Magnetization steps of spins 1/2 and 1 on a sawtooth ring of 6 triangles

Sites 1, 3, 5, 7, 9, 11 have spin s = 1/2; sites 2, 4, 6, 8, 10, 12 have spin s = 1. H = Σ J Sᵢ·Sⱼ over 18 bonds:
J = 3 on 1–2, 1–12, 2–3, 3–4, 4–5, 5–6, 6–7, 7–8, 8–9, 9–10, 10–11, 11–12
J = 2 on 1–3, 1–11, 3–5, 5–7, 7–9, 9–11
Bound the lowest energy E(S) of each total spin. With M the total Sᶻ, which M are provably the ground state's in H − hM?

Bounds on E(S) are rounded outwards (lower ones down, upper ones up). Gaps, steps and percentages come from the printed numbers.

The polarized state has E(9) = 12×1.5 + 6×0.5 = 21. A magnon Σ uᵢS⁻ᵢ lowers this by ε if εuᵢ = Σⱼ J sⱼ(uᵢ − uⱼ). Here Σⱼ J sⱼ is 8 on {1,3,5,7,9,11} and 3 on {2,4,6,8,10,12}, which leads to ε(ε − 3)(ε − 9)(ε − 10)(ε² − 10ε + 15/2)²(ε² − 12ε + 45/2)² = 0. The largest ε is 10. With each spin split into 2s spins 1/2, magnons are bosons whose hard cores and SᶻSᶻ repulsion (J > 0) only raise the energy, so E(9 − k) ≥ 21 − 10k, and ε is the saturation field. A mode with this ε has u = 1 on {1,5,9} and −1 on {3,7,11}, and 0 elsewhere.

For S = 4, split H − 6M into solvable pieces, whose minima add up to a lower bound. S(A) sums the spins on the sites A, and a ⊗ b → c gives the sizes of two spins and of their sum. M′ is a piece's own M:
  S₁·S(2,12) − 2M′ is least at 1/2 ⊗ 2 → 3/2: −1.5 − 2×(3/2) = −4.5; likewise S₃·S(2,4), S₅·S(4,6), S₇·S(6,8), S₉·S(8,10) and S₁₁·S(10,12)
  S(1,2,3)² − 2M′ is least at spin 0: 0 − 2×0 = 0; likewise S(1,11,12)², S(3,4,5)², S(5,6,7)², S(7,8,9)² and S(9,10,11)²
Bonds in several pieces get their full J: 2 + 1 = 3 on 1–2 (and bonds equivalent by symmetry). The pieces' fields total 3×2 = 6 on every site. Subtract the squares' s(s+1) terms, 21. The sum is −6×4.5 − 21 = −48, so at M = S, E(S) ≥ −48 + 6S.

A moment bound minimizes ⟨H⟩ requiring only ⟨O†O⟩ ≥ 0 for spin polynomials O of a given degree (at degree 3, scalars and vectors on connected sites), and that S² acts as S(S+1) in the moments used. From degree 2 it also uses two facts about a sector's lowest state: ⟨[H, Sᵢ·Sⱼ×Sₖ]⟩ = 0, and ⟨[O, [H, O]]⟩ ≥ 0 for O = Σ c Sᵢ·Sⱼ. At S = 4 the sizes are 9 (<0.1 s), 187 (0.2 s) and 542 (0.6 s) moments. Certified bounds on E(S), with the pieces retuned for each S:
S | multiplets | magnons ≥ | pieces ≥ | degree 1 ≥ | degree 2 ≥ | degree 3 ≥ | trial ≤
8 | 11 | 11.000 | 10.500 | −9.001 | 10.522 | 10.999 | 11.000
7 | 60 | 1.000 | 0.000 | −16.833 | 0.657 | 1.278 | 1.348
6 | 214 | −9.000 | −10.500 | −23.331 | −7.749 | −7.492 | −7.422
5 | 554 | −19.000 | −17.400 | −28.492 | −14.418 | −13.497 | −13.154
4 | 1092 | −29.000 | −24.000 | −32.316 | −20.002 | −19.076 | −18.650
3 | 1667 | −39.000 | −30.000 | −34.798 | −24.320 | −24.169 | −24.136
2 | 1945 | −49.000 | −30.000 | −34.470 | −23.980 | −23.766 | −23.392
1 | 1608 | −59.000 | −30.000 | −33.947 | −23.673 | −23.431 | −22.998
0 | 628 | −69.000 | −30.000 | −33.684 | −23.465 | −23.224 | −23.043

Relative to the spectrum's width, about 21 + 24.136 = 45.136, the worst gaps to the trial energies are 102% for magnons (at S = 0), 16% for pieces (at S = 1), 44% for degree 1 (at S = 8), 3.0% for degree 2 (at S = 4) and 0.96% for degree 3 (at S = 1).

M = S is lowest wherever its trial energy − hS is below the lower bound − hS′ of every other spin S′. That proves these steps below saturation:
  M = 3 between h = 0 and −19.076 + 24.136 = 5.06
  M = 6 between h = −7.422 + 13.497 = 6.075 and 1.278 + 7.422 = 8.7
  M = 7 between h = 1.348 + 7.492 = 8.84 and 11 − 1.348 = 9.652
  M = 8 between h = 11 − 1.278 = 9.722 and 21 − 11 = 10
The widest of these, at 1/3 of the full M, spans 51% of the saturation field. With the upper and lower bounds swapped, the same test shows that S = 0, 1 and 2 are never lowest at any h ≥ 0. The table leaves M = 4 and 5 undecided.